A trapped particle with a non-parabolic dispersion

(a) A particle on the line has the energy K + x², with ħ = 1 and K = 2p⁴ + 2|p|³, where p is its momentum. Enclose its lowest level, written E₀.
(b) Enclose its lowest level among odd states, written E₀. The rest is as in (a).

Bounds are rounded outwards (lower ones down, upper ones up). Gaps and percentages come from the rounded numbers as printed.

(a) In momentum space the trap acts as the kinetic energy and K as the potential. Renaming p as x gives H = −d²/dx² + V. Here V = 2x⁴ + 2|x|³. The ground state has no node, so work among even states. By symmetry all formulas are written for x > 0.

For real W(x), integrating ‖ψ′ + Wψ‖² by parts gives H = A†A + U, with A = d/dx + W and U = V + W′ − W² (W(0) = 0 leaves no boundary term). As A†A ≥ 0, E₀ ≥ inf U, and a number lies under U if the difference can be written with no negative term.

With W = ax, U = 2x⁴ + 2x³ − a²x² + a, and inf U is largest near a = 1.68. For W = 3x/2,
  W′ = 3/2 and W² = 9x²/4
  U = 2x⁴ + 2x³ − 9x²/4 + 3/2
  U − 13/10 = 2x⁴ + 2x³ − 9x²/4 + 1/5 = x(x − 1/2)²(2x + 4) + (5/4)(x − 2/5)² ≥ 0
so E₀ ≥ 13/10 = 1.3.

With W = bx² + ax, U = (2 − b²)x⁴ + (2 − 2ab)x³ − a²x² + 2bx + a, and inf U is largest near a = 1.60 and b = 0.595. For W = 3x²/5 + 8x/5,
  W′ = 6x/5 + 8/5 and W² = 9x⁴/25 + 48x³/25 + 64x²/25
  U = 41x⁴/25 + 2x³/25 − 64x²/25 + 6x/5 + 8/5
  U − 8/5 = 41x⁴/25 + 2x³/25 − 64x²/25 + 6x/5 = x(x − 2/3)²(41x/25 + 16/15) + (6/5)x(x − 7/9)² ≥ 0
so E₀ ≥ 8/5 = 1.6.

Upper bound. The mean energy of any trial state is at least E₀. The state ψ = e^(−a²x²/2) has ⟨xⁿ⁺²⟩/⟨xⁿ⟩ = (n + 1)/(2a²) and ⟨x⟩ = 1/(√π·a), and kinetic energy a²/2. So ⟨H⟩ = a²/2 + 3/(2a⁴) + 2/(√π·a³), which has a minimum near a = 1.49, and a = 3/2 gives E₀ ≤ 9/8 + 8/27 + 16/(27√π) < 1.756.

So 1.600 ≤ E₀ ≤ 1.756, a gap of 9.0% of the zero-point energy. Numerically (uncertified) E₀ ≈ 1.7344. On the same scale the lower bounds 1.300 and 1.600 miss it by 25% and 7.7%, and the upper by 1.2%.

(b) Here V = 2x⁴ + 2|x|³. Writing ψ = xf(|x|) makes f a radial function in 3 dimensions, with ∇²f = f″ + 2f′/x and weight x². Below, x stands for |x|.

For real W(x), integrating ‖f′ + Wf‖² by parts gives H = A†A + U, with A = d/dx + W and U = V + div W − W², where div W = W′ + 2W/x (it is enough to treat f that vanish near x = 0).

With W = ax, U = 2x⁴ + 2x³ − a²x² + 3a, and inf U is largest near a = 2.26. For W = 7x/3,
  div W = 7 and W² = 49x²/9
  U = 2x⁴ + 2x³ − 49x²/9 + 7
  U − 85/16 = 2x⁴ + 2x³ − 49x²/9 + 27/16 = (x − 5/6)²(2x² + 16x/3 + 19/18) + (x − 35/36)² + 1/108 ≥ 0
so E₀ ≥ 85/16 > 5.31.

With W = bx² + ax, U = (2 − b²)x⁴ + (2 − 2ab)x³ − a²x² + 4bx + 3a, and inf U is largest near a = 1.93 and b = 0.574. For W = 7x²/12 + 23x/12,
  div W = 7x/3 + 23/4 and W² = 49x⁴/144 + 161x³/72 + 529x²/144
  U = 239x⁴/144 − 17x³/72 − 529x²/144 + 7x/3 + 23/4
  U − 23/4 = 239x⁴/144 − 17x³/72 − 529x²/144 + 7x/3 = x(x − 1)²(239x/144 + 1) + (25/12)x(x − 4/5)² ≥ 0
so E₀ ≥ 23/4 = 5.75.

Upper bound. The state f = e^(−a²x²/2) has ⟨xⁿ⁺²⟩/⟨xⁿ⟩ = (n + 3)/(2a²) and ⟨x⟩ = 2/(√π·a), and kinetic energy 3a²/2. So ⟨H⟩ = 3a²/2 + 15/(2a⁴) + 8/(√π·a³), which has a minimum near a = 1.61, and a = 8/5 gives E₀ ≤ 96/25 + 9375/8192 + 125/(64√π) < 6.09.

So 5.75 ≤ E₀ ≤ 6.09, a gap of 5.6% of the height above the bottom of the well. Numerically (uncertified) E₀ ≈ 6.038. On the same scale the lower bounds 5.31 and 5.75 miss it by 12% and 4.8%, and the upper by 0.86%.